Certified bond orders and charges of 2-azabutadiene in the Hubbard model

The molecule is C₃H₅N, with the SMILES C=CN=C. Its four heavy atoms, numbered in that order, have one π orbital each, and the three bonds are 1–2–3–4. The Hamiltonian is H = −t Σ hᵢⱼ + Σ εᵢnᵢ + U Σ nᵢ↑nᵢ↓, where hᵢⱼ = Σσ (c†ᵢσ cⱼσ + h.c.) hops along a bond. Here t = 1 and U = 1, so energies are in units of t. The site energy εᵢ is −0.5 on nitrogen 3, and 0 elsewhere.

Consider the lowest state of this finite lattice model with four π electrons and total spin S = Sᶻ = 0, or the equal mixture if there are several. We bound its expectation values of 10 local operators X, such as h₁₂, n₃, n₄↑n₄↓ and S₁·S₂. A bond's order is ⟨hᵢⱼ⟩/2.

Bounds are rounded outwards (lower ones down, upper ones up). Ratios and percentages come from the printed numbers.

The Hückel levels are −1.828, −0.683, 0.547 and 1.464, so four free electrons close a shell below a gap of 1.230. Atom by atom, the frontier orbitals are (0.65, 0.44, −0.35, −0.51) at −0.683 and (0.54, −0.30, −0.38, 0.69) at 0.547. A numerical eigenvector of spin 0 over 36 determinants shows that the lowest singlet has ⟨H⟩ ≤ −4.1088, against −4.0083 for the best determinant found, a correlation energy of 0.1005. So that singlet's ⟨X⟩ lies between the least and greatest values over all moments that obey its ceiling on ⟨H⟩, make ⟨A†B⟩ a positive semidefinite matrix, and have ⟨A†Z⟩ = 0 for Z = Σnᵢ − 4 and the total Sᶻ and S⁺. They are also invariant under spin rotations. A and B run over 1, cᵢσ, nᵢ, nᵢ↑nᵢ↓, cᵢ↑cᵢ↓ and the spins Sᵢ and the families below, together with adjoints, spin-rotated images and i ↔ j.

level | added | moments | ⟨H⟩ ≥ | room under the ceiling | room/correlation energy | seconds for all X
1 | nᵢ↓cᵢ↑ on the 4 atoms | 68 | −4.1416 | 0.0328 | 33% | 1.1
2 | Sᶻᵢcⱼ↑ + S⁻ᵢcⱼ↓ on the 3 bonds | 102 | −4.1122 | 0.0034 | 3.4% | 1.3
3 | Sᶻᵢcₖ↑ + S⁻ᵢcₖ↓ on the 2 pairs i, k two bonds apart | 128 | −4.1098 | 0.0010 | 1.0% | 1.9
4 | stationarity conditions, ⟨[H, A†B]⟩ = 0, true of any eigenstate, for A and B of the form cᵢ↑ or nᵢ↓cᵢ↑ | 142 | −4.1098 | 0.0010 | 1.0% | 1.8

Each end of each interval on ⟨X⟩ has its own verified certificate.

X | free electrons | level 1 | level 2 | level 3 | level 4 | trial state
h₁₂ | 1.795 | [1.54, 1.84] | [1.697, 1.784] | [1.7223, 1.7678] | [1.7333, 1.7565] | 1.7472
h₂₃ | 0.876 | [0.68, 1.13] | [0.805, 0.947] | [0.8349, 0.9106] | [0.8606, 0.8849] | 0.8709
h₃₄ | 1.752 | [1.53, 1.83] | [1.682, 1.770] | [1.7070, 1.7529] | [1.7193, 1.7409] | 1.7321
h₁₂ − h₂₃ | 0.919 | [0.45, 1.14] | [0.75, 0.98] | [0.8147, 0.9301] | [0.8520, 0.8921] | 0.8763
n₃ | 1.197 | [1.00, 1.27] | [1.092, 1.177] | [1.1118, 1.1566] | [1.1314, 1.1370] | 1.1342
n₄ | 0.803 | [0.74, 1.05] | [0.833, 0.934] | [0.8563, 0.9092] | [0.8784, 0.8871] | 0.8825
n₃↑n₃↓ | 0.358 | [0.185, 0.365] | [0.252, 0.309] | [0.2652, 0.2952] | [0.2738, 0.2865] | 0.2805
n₄↑n₄↓ | 0.161 | [0.059, 0.208] | [0.113, 0.163] | [0.1252, 0.1513] | [0.1329, 0.1433] | 0.1384
S₁·S₂ | −0.302 | [−0.54, 0.52] | [−0.398, −0.350] | [−0.3864, −0.3613] | [−0.3828, −0.3654] | −0.3745
S₂·S₃ | −0.072 | [−0.50, 0.50] | [−0.115, −0.071] | [−0.1006, −0.0782] | [−0.0987, −0.0800] | −0.0885

Level 1 proves that bond 1–2 has a higher order than 2–3. Level 2 proves that the interaction lowers ⟨S₁·S₂⟩, that atom 3 has a negative π charge and that atom 4 has a positive π charge. Level 3 proves that the interaction lowers ⟨n₄↑n₄↓⟩. Subtracting level 4's intervals of h₁₂ and h₂₃ would give [0.8484, 0.8959], 1.18 times as wide as bounding the difference itself. Stationarity narrows the intervals by 17% for S₂·S₃ up to 88% for n₃.

A worse trial state raises the ceiling. At level 3 the interval for h₂₃ then grows like this:

ceiling raised by | room | interval | width/√room
0 | 0.0010 | [0.8349, 0.9106] | 2.4
0.0009 | 0.0019 | [0.8197, 0.9256] | 2.4
0.003 | 0.0040 | [0.7949, 0.9497] | 2.4
0.01 | 0.0110 | [0.7423, 1.0002] | 2.5

From the first row to the third, the width goes as the room to the power 0.52, near the ½ expected if the least energy at fixed ⟨X⟩ is quadratic in ⟨X⟩.